Delsarte–Yudin and Cohn–Woo three-point bounds for 22 particles on the sphere S² with the Yukawa repulsion exp(−2r)/r

N = 22 classical particles lie on the unit sphere in ℝ³, and r is the chord between two. The energy E sums exp(−2r)/r over all 231 pairs, and E₀ is its minimum.

Bounds are rounded outwards (lower ones down, upper ones up). The percentages that pairs and triples leave or close come from the printed bounds.

Write exp(−2r)/r as f(t), with t = x·y = 1 − r²/2. The zonal polynomials of S² are P₁ = t, P₂ = (3t² − 1)/2, P₃ = (5t³ − 3t)/2, P₄ = (35t⁴ − 30t² + 3)/8, P₅ = (63t⁵ − 70t³ + 15t)/8, P₆ = (231t⁶ − 315t⁴ + 105t² − 5)/16, … By the addition theorem, each structure factor S_k = 1 + (1/11) Σ_pairs P_k(t) is a sum of squares. For h = Σ c_k P_k,
E = 242 c₀ − 11 h(1) + Σ_pairs (f − h) + 11 Σ_(k≥1) c_k S_k,
so E₀ ≥ 242 c₀ − 11 h(1) if h ≤ f and c₁, c₂, … ≥ 0.

Where should h touch f? The uniform moments are ⟨t^j⟩ = 0, 1/3, 0, 1/5, 0, 1/7, 0, 1/9, … If S₁ to S_m vanished, a particle's 21 partners would have Σ t^j = 22⟨t^j⟩ − 1 = −1, 19/3, −1, 17/5, −1, 15/7, −1, 13/9, … up to j = m. Rule m, the Gauss or Radau quadrature for these sums, puts w partners at each root t of a polynomial. As f's derivatives are nonnegative, its Hermite interpolant there is an h ≤ f. Each has c_k ≥ 0, and proves E₀ ≥ 11 Σ w f. The last column is the rule's own 1 + Σ w P_(m+1)(t), which no real configuration can make negative. All entries are calculated from the unrounded t and w.
m | polynomial | t (w) | f(t) | lower bound | S_(m+1)
1 | 21t + 1 | −1/21 (21) | 0.03820 | 8.8 | −9.4
2 | (t + 1)(15t − 4) | −1 (5.21), 4/15 (15.79) | 0.009158, 0.07327 | 13.25 | −9.8
3 | 27t² + 3t − 8 | −0.603 (10.35), 0.492 (10.65) | 0.01556, 0.1320 | 17.23 | −6.2
4 | (t + 1)(20t² − 5t − 4) | −1 (2.27), −0.339 (10.52), 0.589 (8.21) | 0.009158, 0.02314, 0.1801 | 19.17 | −5.8
5 | 65t³ + 15t² − 33t − 3 | −0.796 (5.54), −0.089 (9.02), 0.654 (6.44) | 0.01192, 0.03543, 0.2275 | 20.358 | −3.4
6 | (t + 1)(175t³ − 15t² − 75t + 3) | −1 (1.18), −0.634 (6.29), 0.040 (7.86), 0.679 (5.67) | 0.009158, 0.01489, 0.04515, 0.2517 | 20.753 | −1.5
7 | 105t⁴ + 70t³ − 60t² − 30t + 3 | −0.912 (2.52), −0.527 (5.82), 0.087 (7.2), 0.686 (5.46) | 0.01024, 0.01736, 0.04957, 0.2583 | 20.830 | 3.2
At m = 8, the rule has a root outside (−1, 1). Rule 7 has S₉ = 6.1, S₁₀ = −2.2, S₁₁ = −0.70, S₁₂ = 1.2, S₁₃ = 0.021. Imposing S_k ≥ 0 up to k = 24 gives 20.8562.

For an explicit h of degree 5, round the nodes to −0.8, −0.8, −0.1, −0.1, 0.65, 0.65 (doubled where h is tangent). Calculated unrounded and shown to 5 decimals, f's divided differences are
order 0: 0.01185, 0.01185, 0.03471, 0.03471, 0.22425, 0.22425
order 1: 0.01579, 0.03265, 0.06258, 0.25272, 0.85643
order 2: 0.0241, 0.04275, 0.25352, 0.80494
order 3: 0.02665, 0.14536, 0.73522
order 4: 0.08187, 0.4068
order 5: 0.2241
h = 0.01185 + 0.01579(t + 0.8) + 0.0241(t + 0.8)² + 0.02665(t + 0.8)²(t + 0.1) + 0.08187(t + 0.8)²(t + 0.1)² + 0.2241(t + 0.8)²(t + 0.1)²(t − 0.65)
= 0.0412 + 0.06791t + 0.03979t² + 0.12919t³ + 0.33958t⁴ + 0.2241t⁵
= 0.12238 + 0.24147 P₁ + 0.22057 P₂ + 0.15127 P₃ + 0.07762 P₄ + 0.02846 P₅.
Here f − h = (t + 0.8)²(t + 0.1)²(t − 0.65)² f⁽⁶⁾(ξ)/720 ≥ 0, h(1) = 0.84177 and E₀ ≥ 20.35.

Could real particles follow rule 7? Call its shells A, B, C, D. The polynomials ℓ_a = Σ ℓ_ak P_k that are 1 on shell a and 0 on the others are 0.0821 − 0.4107 P₁ + 0.2662 P₂ − 0.6509 P₃, 0.3516 − 0.1571 P₁ + 0.3249 P₂ + 1.3958 P₃, 0.2137 − 0.2557 P₁ − 1.3679 P₂ − 1.0895 P₃, 0.3525 + 0.8236 P₁ + 0.7768 P₂ + 0.3446 P₃. Sums of their products would be uniform averages, so a pair in shell c, at t, would carry 22 Σ ℓ_ak ℓ_bk P_k(t)/n_k − ℓ_a(1)δ_bc − ℓ_b(1)δ_ac triangles with the other sides a and b, where n_k = 1, 3, 5, 7 counts harmonics. The table uses the unrounded t and ℓ, and takes each triangle on one of its sides.
ab on c | Gram determinant | count
AA on A | −3.013 | −0.024
AB on A | −1.818 | 0.083
AC on A | −0.527 | −0.194
AD on A | 0.007 | 1.655
BB on A | −0.894 | −0.335
BC on A | −0.034 | 2.449
BD on A | 0.079 | 3.624
CC on A | 0.139 | 4.752
CD on A | −0.418 | 0.194
DD on A | −1.63 | −0.015
BB on B | −0.126 | 1.356
BC on B | 0.485 | 2.131
BD on B | 0.355 | 1.479
CC on B | 0.699 | 1.649
CD on B | 0.182 | 2.36
DD on B | −0.714 | 0.049
CC on C | 0.979 | 1.542
CD on C | 0.525 | 1.663
DD on C | 0.134 | 1.819
DD on D | 0.234 | 2.011
The count is negative for AA on A, AC on A, BB on A and DD on A. The count is positive, although a negative determinant forbids the triangle, for AB on A, BC on A, CD on A, BB on B and DD on B.

For three distinct particles x, y, z let u = x·y, v = x·z, p = y·z − uv and q = (1 − u²)(1 − v²). The zonal polynomials of the azimuths about x become Q₀ = 1, Q₁ = p, Q₂ = 2p² − q, Q₃ = 4p³ − 3pq, Q₄ = 8p⁴ − 8p²q + q², Q₅ = 16p⁵ − 20p³q + 5pq², … Averaged over triples, M_k[i, j] = 20⟨u^i v^j Q_k⟩ + ⟨u^(i+j) (1 − u²)^k⟩ is positive semidefinite, by the same addition theorem, and the Gram determinant requires q ≥ p². A semidefinite program adds this up to total degree D, and interval arithmetic verifies its bound.
D | moments | nearest shells t (w) with w > 0.06, uncertified | lower bound | seconds
14 | 146 | …, −0.51 (3.9), −0.04 (4.1), 0.18 (3.8), 0.68 (2.4), 0.7 (3) | 20.8598 | 4.4
16 | 203 | …, −0.04 (3.6), 0.16 (3.8), 0.39 (0.3), 0.67 (3.4), 0.72 (1.9) | 20.8864 | 26

The best of 1000 numerical descents has, numerically, the point group Td, 3 kinds of site (12 + 6 + 4) and the Delaunay coordinations 5 (×12), 6 (×10), with t from −1 to 0.727. Its verified energy gives 20.8864 ≤ E₀ ≤ 20.9450. Pairs alone leave 0.42% of the upper bound. Triples close 4.1% of that at D = 14 and 34.0% at D = 16, leaving 0.28%.

At D = 16 the gain over pairs (uncertified) falls to 93% without q ≥ p², 91% without M₀, 15% without M₁, 38% without M₂, 45% without M₃, 85% without M₄ and 82% without M₅. These tests don't cover the other constraints. S₁ to S₁₀ are 0, 0.00062, 0.00010, 0.00047, 0.00010, 0.0079, 0.080, 4.1, 3.1, 0 in the relaxed optimum (where 0 means under 10⁻⁴) and 0, 0, 0.0025, 0.0016, 0, 0.0053, 0.41, 3.8, 2.8, 0.082 in the trial. On the trial, the certificate's slack comes from penalized triangles (80%), M₁ (6%) and smaller terms (14%). No pair's slack can exceed the gap, so interval bounds on it show that a ground state has every r ≥ 0.42.